Stability against breakup of Mu₂ (μ⁺ μ⁺ e⁻ e⁻)

Four point charges move in continuous three-dimensional space, with H = Σ pᵢ²/2mᵢ + Σᵢ<ⱼ qᵢqⱼ/rᵢⱼ and ħ = 1. Particles 1 to 4 are μ⁺, μ⁺, e⁻, e⁻, with charges +1, +1, −1, −1 and masses 206.77, 206.77, 1, 1 in electron masses, so that energies are in hartree. Only Coulomb forces act, and nothing decays. E is the bottom of the spectrum, at zero total momentum, with identical particles symmetric in space. Labels such as 13 name groups of particles. Is there a bound state, and by how much?

All bounds are rounded outwards (lower ones down, upper ones up), with T and the required −V rounded up. Percentages come from the printed numbers and, except the first trial function's, are rounded down.

By the HVZ theorem the continuum starts at the lowest breakup into two fragments. A trial energy proves binding only against lower bounds on those. A fragment with no attraction counts as 0, and a pair with attraction −g/r and ν = 1/mᵢ + 1/mⱼ has −g²/(2ν). Triples are bounded below by a verified local energy (Barta) or by their pairs. Upper bounds come from Gaussians or from their own breakups. Rounded outwards:
13 (μ⁺ e⁻), 14, 23, 24: g = 1, ν = 1/206.77 + 1, energy [−0.49760, −0.49759]
123 (μ⁺ μ⁺ e⁻), 124: [−0.58686, −0.58510], at least 17% below its pair 13
134 (μ⁺ e⁻ e⁻), 234: [−0.52777, −0.52505], at least 5.5% below its pair 13

The breakups, up to symmetry, are:
fragments | their charges | energy
13 + 24 | 0, 0 | [−0.99520, −0.99518]
123 + 4 | +1, −1 | [−0.58686, −0.58510]
134 + 2 | −1, +1 | [−0.52777, −0.52505]
12 + 34 | +2, −2 | 0
The lowest is 13 + 24.

A first trial function is exp(−Σ aᵢⱼrᵢⱼ²), with a₁₃ = a₁₄ = a₂₃ = a₂₄ = 0.12 and the rest zero. Its kinetic energy is (3/2)Σaν ≈ (3/2)(4 × 0.12 × 1.005) ≈ 0.724. Each ⟨1/r⟩ is √(8/(πΩ)), where Ω is the pair's resistance in a network of conductances aᵢⱼ: Ω₁₂ = 8.333, Ω₁₃ = Ω₁₄ = Ω₂₃ = Ω₂₄ = 6.250, Ω₃₄ = 8.333. The potential energy is 0.5528 − 4 × 0.6383 + 0.5528 ≈ −1.448. The total, about −0.724, is 27% short of −0.99520.

Sums of such Gaussians, symmetrized and with every aᵢⱼ locally optimized as a random search adds terms, under a growing cap on their widths, give in ball arithmetic the upper bounds U. Margins are relative, and rounded down.
Gaussians | U | margin below −0.99520 | seconds
1 | −0.947 | −4.85% | 0.03
3 | −1.087 | 9.22% | 0.4
8 | −1.123 | 12.8% | 1.4
20 | −1.13794 | 14.3% | 3.0
60 | −1.14073 | 14.6% | 6.5
200 | −1.14100 | 14.6% | 26

U first passes −0.99520 with three Gaussians. The system is bound, by at least 0.145. A separate comparison with the clamped-nuclei curve of H₂ gives E ≥ −1.1459, so the binding energy is at most 0.151.

In the last trial state (⟨1/r⟩ is rounded so as to raise the energy, and ⟨r⟩ is uncertified):
pairs | qᵢqⱼ | ⟨1/r⟩ | ⟨r⟩ | ⟨r⟩ of the pair alone
12 | +1 | 0.67106 | 1.55 | –
13, 14, 23, 24 | −1 | 0.87891 | 1.63 | 1.51
34 | +1 | 0.56266 | 2.27 | –
Its potential energy is thus V ≤ −2.2819, and its kinetic energy is found to be T ≤ 1.9014/m₁ + 1.9014/m₂ + 0.56128/m₃ + 0.56128/m₄. For other masses the same state, best dilated, gives E ≤ −V²/(4T). That proves binding if it's below each breakup whose fragments don't have opposite charges, since a 1/r tail binds any that do. For example:
change | T | E ≤ | those breakups ≥ | verdict
m₃ × 0.5 | 1.7023 | −0.7647 | −0.7470 (13 + 24) | bound
m₃ × 0.9 | 1.2034 | −1.0817 | −0.9457 (13 + 24) | bound
m₃ × 1.1 | 1.0900 | −1.1942 | −1.0447 (13 + 24) | bound
m₃ × 2 | 0.86032 | −1.5131 | −1.4881 (13 + 24) | bound
At the original masses it's enough that −V ≥ 2.1313 > √(4 × 1.1410 × 0.99520). The repulsions add up to at most 1.234 and can only raise thresholds, so they could all be 12% stronger.